7 repelling beads joined by 10 springs

Classical beads a to g move in three dimensions. Each of the springs ab, ae, bc, bd, bf, cd, ce, cg, ef, fg has the energy r²/2, and each of the 21 pairs of beads adds 1/r, r being their distance. Springs can cross. Enclose the lowest energy E₀.

Bounds are rounded outwards (lower ones down, upper ones up), the best c down, and energies in other dimensions up. Gaps come from the printed bounds.

For any w > 0, 1/r ≥ m(w) − wr²/2 with m = (3/2)w^(1/3), and equality at w = 1/r³. Giving each pair a weight w leaves Σ m(w) plus a quadratic form in the positions, with the matrix Ω = L − L(w), where L is the springs' graph Laplacian and L(w) that of the weights. So Ω ⪰ 0 proves E₀ ≥ Σ m(w).

Equal weights. The degrees are 2, 4, 4, 2, 3, 3, 2, and det(λ − L) = λ(λ − 3)(λ² − 6λ + 7)(λ³ − 11λ² + 35λ − 31). Its lowest nonzero root, 1.4859, must cover the eigenvalue 7w of L(w), so w = 0.2122 (rounded down) and E₀ ≥ 18.78.

Paths. There are 10, 10, 1 pairs at graph distances D = 1, 2, 3. Try w = c/D³. By Cauchy–Schwarz a pair's r² is at most D times the sum of r² along a shortest path, so it loads each spring there by c/D², shared equally among such paths. The loads, divided by c, are
bf ce: 1 + (8/3)/4 + (1/4)/9 = 1.6944
ab cg: 1 + (7/3)/4 + (1/2)/9 = 1.6389
bd cd: 1 + 2/4 = 1.5
bc ef: 1 + (5/3)/4 + (1/4)/9 = 1.4444
ae fg: 1 + (4/3)/4 + (1/2)/9 = 1.3889
Loads up to 1 keep Ω ⪰ 0, so c ≈ 0.5902. The unrounded c gives m ≈ 1.2582, 0.6291, 0.4194 and E₀ ≥ 19.29. Testing Ω directly allows c = 0.7008, for 20.42.

Free weights. E is convex in the Gram matrix of the beads, so its minimum in 6 dimensions is easy to find, and its unrounded distances give the best w, here rounded down.
pairs | D | r | w | m
ab cg | 1 | 1.238 | 0.527 | 1.21161
ae fg | 1 | 1.150 | 0.657 | 1.30401
bc | 1 | 1.071 | 0.814 | 1.40055
bd cd | 1 | 1.159 | 0.641 | 1.29333
bf ce | 1 | 1.314 | 0.441 | 1.14175
ef | 1 | 1.129 | 0.694 | 1.32804
ac bg | 2 | 1.925 | 0.14 | 0.77887
ad dg | 2 | 2.193 | 0.0948 | 0.68395
af eg | 2 | 1.820 | 0.165 | 0.82272
be cf | 2 | 1.326 | 0.428 | 1.13042
de df | 2 | 2.169 | 0.0979 | 0.69133
ag | 3 | 2.725 | 0.0494 | 0.55039
Ω has the diagonal 0.367, 1.009, 1.009, 0.333, 0.517, 0.517, 0.367, and exact elimination finds only the positive pivots 0.367, 0.399, 0.955, 0.001, 0.004, 0.005. So E₀ ≥ 21.3949. Weights of 14 digits (<0.01 s) give 21.404156, and with the best of 150 descents in 3D,
21.404156 ≤ E₀ ≤ 21.404157.

Relative to the upper bound, the gap is 12% with equal weights, 9.9% with paths, 4.6% with the best c and under 0.0001% with free weights. The relaxed optimum spans 3 dimensions (numerically), with Σx² = 4.30, 3.40, 0.626 along its principal axes. The best energies found in 1D (26.4767) and in 2D (21.5936) obey the same bound.